Consistent marginals for a spin-½ chain of period two with XYY, ZZZ, XX and Z terms

Each cell n ∈ ℤ has two spins ½, with Pauli matrices (Xₙ, Yₙ, Zₙ) and (X′ₙ, Y′ₙ, Z′ₙ), and

H = Σₙ [−X′ₙYₙ₊₁Y′ₙ₊₁ − 0.5 (ZₙZ′ₙZₙ₊₁ + Zₙ) + 0.5 X′ₙXₙ₊₁].

Bound the ground-state energy per cell, e, by requiring a cluster's density matrix to look translation invariant.

Gaps and percentages come from the printed, rounded numbers, unless stated otherwise.

On the consecutive sites 1′, 2, 2′, 3 (written 1′…3), sharing each term equally among its copies gives

K = −X′₁Y₂Y′₂ − (1/2) Z₂Z′₂Z₃ + (1/4) (X′₁X₂ + X′₂X₃) − (1/4) (Z₂ + Z₃),

whose translates add up to H. The lowest of the 16 levels of K is −1.8318. So e ≥ −1.832 (bounds are verified and rounded outwards). Averaged over translations, the true state has the same reduced density matrix (marginal) on sites 1′, 2 and on 2′, 3, and minimizing ⟨K⟩ under that condition raises the bound to −1.671. To see what matters, each row below requires one more operator to have the same mean on all its copies in the cluster. Each was picked for its gain and simplicity, from up to 13 tried at that step.

operator | copies' means in the previous optimal density matrix | e ≥ | part of the full gain so far | lost if only this row is dropped (from unrounded values)
Zₙ | 0.28, 0.95 | −1.752 | 50% | 97%
X′ₙXₙ₊₁ | −0.16, −0.51 | −1.694 | 86% | 1%
Y′ₙYₙ₊₁ | 0.00, 0.66 | −1.681 | 94% | 14%
Z′ₙZₙ₊₁ | 1.00, 0.46 | −1.672 | 99% | 5%

The multipliers of these conditions add terms that cancel between translates. Rounded, they give the certificate

K′ = −X′₁Y₂Y′₂ − 0.5 Z₂Z′₂Z₃ + 0.31 X′₁X₂ + 0.19 X′₂X₃ − 0.5 Z₂ − 0.09 Y′₁Y₂ + 0.09 Y′₂Y₃ + 0.02 Z′₁Z₂ − 0.02 Z′₂Z₃.

The lowest of the 16 levels of K′ is −1.6786. So e ≥ −1.679. The last row's −1.672 uses the multipliers before rounding, and the full −1.671 uses all the conditions, in separate certificates.

Matrix-product states of bond dimension χ give e ≤ −1.5118 (χ = 2), −1.5172 (χ = 4) and −1.5173 (χ = 8 to 32). The best product state found has −1.0000, so the correlation energy is about 0.5173. The table's three lower bounds impose no condition, equal means for the terms of H, and equal marginals. The gap from the third to −1.5173 is given relative to the correlation energy.

best cluster tried of each length | states | no condition | terms of H | marginals | gap | time
1′…3 | 16 | −1.832 | −1.694 | −1.671 | 30% | 0.01 s
1′…3′ | 32 | −1.574 | −1.573 | −1.5229 | 1.1% | 0.01 s
1′…4 | 64 | −1.640 | −1.573 | −1.5218 | 0.87% | 0.04 s
1′…4′ | 128 | −1.567 | −1.550 | −1.5208 | 0.68% | 0.2 s
1…4′ | 256 | −1.626 | −1.550 | −1.5208 | 0.68% | 3 s

Hence −1.5208 ≤ e ≤ −1.5173. The lower bound comes from the marginals on sites 1…4′, by a separate certificate that is not printed. On sites 1…4′, operators outside H close 89% of the gap left at −1.550.

uncertified mean | optimum on 4 spins | on 8 | trial state
X′ₙYₙ₊₁Y′ₙ₊₁ | 0.852 | 0.564 | 0.552
ZₙZ′ₙZₙ₊₁ | 0.974 | 0.957 | 0.955
X′ₙXₙ₊₁ | −0.214 | −0.271 | −0.276
Zₙ | 0.449 | 0.686 | 0.700
Y′ₙYₙ₊₁ | 0.139 | 0.245 | 0.253
Z′ₙZₙ₊₁ | 0.460 | 0.719 | 0.735

The optimum has entropy under 0.01 bits on sites 1′…3 but 1.63 on 1′, 2, a drop that no translation-invariant state can have. On 1…4′ the drop is 1.2 bits.

With coefficient g on O = Zₙ, equal marginals within sites 1′…4′ and freshly optimized trial states with χ ≤ 16 give:

g | e ≥ | e ≤ | product state | gap | ⟨O⟩ at the optimum | in the trial state
−0.25 | −1.364 | −1.352 | −0.750 | 2.0% | 0.555 | 0.614
−0.5 | −1.5208 | −1.5173 | −1.0000 | 0.68% | 0.686 | 0.700
−0.75 | −1.7015 | −1.7000 | −1.2500 | 0.33% | 0.755 | 0.759
−1 | −1.89631 | −1.89571 | −1.50000 | 0.15% | 0.802 | 0.804
−1.5 | −2.31476 | −2.31461 | −2.00000 | 0.048% | 0.866 | 0.866